Barta and Temple with polynomials for a quadratic-plus-quartic potential in a disc

(a) A particle in the unit disc, with ψ = 0 on the boundary, has H = −∇² + V with V = 8r² − 20r⁴ (ħ²/2m = 1). E₀ is its lowest energy. Enclose E₀.
(b) As in (a), with V = 20r² − 20r⁴.

Bounds are rounded outwards (lower ones down, upper ones up), the second level without V is rounded down, and energy variances are rounded up. Gaps and percentages come from the rounded numbers as printed.

(a) The ground state has no node, so work among radial states. Here ∇²ψ = ψ″ + ψ′/r, with weight r.

If ψ > 0 inside, Barta's inequality gives E₀ ≥ inf U, where U = Hψ/ψ.

For ψ = (1 − r²)(1 − r²/5) = 1 − 6r²/5 + r⁴/5, Hψ = 24/5 + 24r²/5 − 148r⁴/5 + 128r⁶/5 − 4r⁸, and
  (1 − r)(1 + r)(5 − r²)(U − 24/5) = 264r²/5 − 764r⁴/5 + 128r⁶ − 20r⁸ = r²(r² − 3/4)²(90 − 20r²) + 8r²(r² − 1/2)² + 7r²/40 + 29r⁴/20 ≥ 0
so E₀ ≥ 24/5 = 4.8.

For ψ = (1 − r²)(1 − r²/3 + r⁴/6) = 1 − 4r²/3 + r⁴/2 − r⁶/6, Hψ = 16/3 − 74r⁴/3 + 92r⁶/3 − 34r⁸/3 + 10r¹⁰/3, and
  (1 − r)(1 + r)(6 − 2r² + r⁴)(U − 16/3) = 128r²/3 − 164r⁴ + 568r⁶/3 − 68r⁸ + 20r¹⁰ = r²(r² − 1/2)²[20(r² − 6/5)² + 3472/135] + (2209/27)r²(r² − 28/47)² ≥ 0
so E₀ ≥ 16/3 > 5.333.

Without V the second level of this sector is j² > 30, with j the second zero of the Bessel function of order 0. As
  V + 12 = 12 + 8r² − 20r⁴ = (1 − r²)(12 + 20r²) ≥ 0
H's second level is E₁ ≥ 30 − 12 = 18 = ρ. If E₁ ≥ ρ, then (H − E₀)(H − ρ) ≥ 0, so a state of mean energy η < ρ and variance σ² gives Temple's bounds η − σ²/(ρ − η) ≤ E₀ ≤ η.

For ψ = 1 − 5r²/4 + r⁴/4, (H − 6)ψ = −1 + 23r²/2 − 63r⁴/2 + 27r⁶ − 5r⁸. Averaging over the normalized measure, ⟨rⁿ⟩ = 2/(n + 2). Then
  ‖ψ‖² = ⟨1 − 5r²/2 + 33r⁴/16 − 5r⁶/8 + r⁸/16⟩ = 1 − 5/4 + 11/16 − 5/32 + 1/80 = 47/160
  (ψ, (H − 6)ψ) = ⟨−1 + 51r²/4 − 369r⁴/8 + 277r⁶/4 − 373r⁸/8 + 13r¹⁰ − 5r¹²/4⟩ = −1 + 51/8 − 123/8 + 277/16 − 373/40 + 13/6 − 5/28 = −41/1680
  ‖(H − 6)ψ‖² = ⟨1 − 23r² + 781r⁴/4 − 1557r⁶/2 + 6493r⁸/4 − 1816r¹⁰ + 1044r¹² − 270r¹⁴ + 25r¹⁶⟩ = 1 − 23/2 + 781/12 − 1557/8 + 6493/20 − 908/3 + 1044/7 − 135/4 + 25/9 = 283/2520
so η = 6 + (−41/1680)/(47/160) = 5840/987 and σ² = (283/2520)/(47/160) − (82/987)² < 0.376. Thus E₀ ≥ 5840/987 − 0.376/(18 − 5840/987) > 5.885.

So 5.885 ≤ E₀ ≤ 5.917, a gap of 0.55% of the kinetic energy (5.81). Numerically (uncertified) E₀ ≈ 5.9130. On the same scale the lower bounds 4.800, 5.333 and 5.885 miss it by 19%, 10% and 0.48%, and the upper by 0.069%.

(b) For ψ = (1 − r²)(1 − r²/3) = 1 − 4r²/3 + r⁴/3, Hψ = 16/3 + 44r²/3 − 140r⁴/3 + 100r⁶/3 − 20r⁸/3, and
  (3 − r²)(U − 16/3) = 196r²/3 − 80r⁴ + 20r⁶ = r²(1 − r²)(60 − 20r²) + 16r²/3 ≥ 0
so E₀ ≥ 16/3 > 5.333.

For ψ = (1 − r²)(1 − 9r²/10 + 3r⁴/5) = 1 − 19r²/10 + 3r⁴/2 − 3r⁶/5, Hψ = 38/5 − 4r² − 182r⁴/5 + 68r⁶ − 42r⁸ + 12r¹⁰, and
  (1 − r)(1 + r)(10 − 9r² + 6r⁴)(U − 38/5) = 522r²/5 − 478r⁴ + 3628r⁶/5 − 420r⁸ + 120r¹⁰ = r²(r² − 1/2)²[120(r² − 5/4)² + 2001/10] + 8r²(r² − 77/80)² + 71r²/800 ≥ 0
so E₀ ≥ 38/5 = 7.6.

As
  V = 20r² − 20r⁴ = 20r²(1 − r²) ≥ 0
H's second level is E₁ ≥ 30 = ρ.

For ψ = 1 − 7r²/4 + r⁴ − r⁶/4, (H − 8)ψ = −1 + 18r² − 54r⁴ + 57r⁶ − 25r⁸ + 5r¹⁰. Averaging over the normalized measure, ⟨rⁿ⟩ = 2/(n + 2). Then
  ‖ψ‖² = ⟨1 − 7r²/2 + 81r⁴/16 − 4r⁶ + 15r⁸/8 − r¹⁰/2 + r¹²/16⟩ = 1 − 7/4 + 27/16 − 1 + 3/8 − 1/12 + 1/112 = 5/21
  (ψ, (H − 8)ψ) = ⟨−1 + 79r²/4 − 173r⁴/2 + 679r⁶/4 − 733r⁸/4 + 477r¹⁰/4 − 48r¹² + 45r¹⁴/4 − 5r¹⁶/4⟩ = −1 + 79/8 − 173/6 + 679/16 − 733/20 + 159/8 − 48/7 + 45/32 − 5/36 = 1153/10080
  ‖(H − 8)ψ‖² = ⟨1 − 36r² + 432r⁴ − 2058r⁶ + 5018r⁸ − 7066r¹⁰ + 6129r¹² − 3390r¹⁴ + 1195r¹⁶ − 250r¹⁸ + 25r²⁰⟩ = 1 − 18 + 144 − 1029/2 + 5018/5 − 3533/3 + 6129/7 − 1695/4 + 1195/9 − 25 + 25/11 = 4231/13860
so η = 8 + (1153/10080)/(5/21) = 20353/2400 and σ² = (4231/13860)/(5/21) − (1153/2400)² < 1.06. Thus E₀ ≥ 20353/2400 − 1.06/(30 − 20353/2400) > 8.431.

So 8.431 ≤ E₀ ≤ 8.481, a gap of 0.85% of the kinetic energy (5.88). Numerically (uncertified) E₀ ≈ 8.4647. On the same scale the lower bounds 5.333, 7.600 and 8.431 miss it by 53%, 15% and 0.57%, and the upper by 0.28%.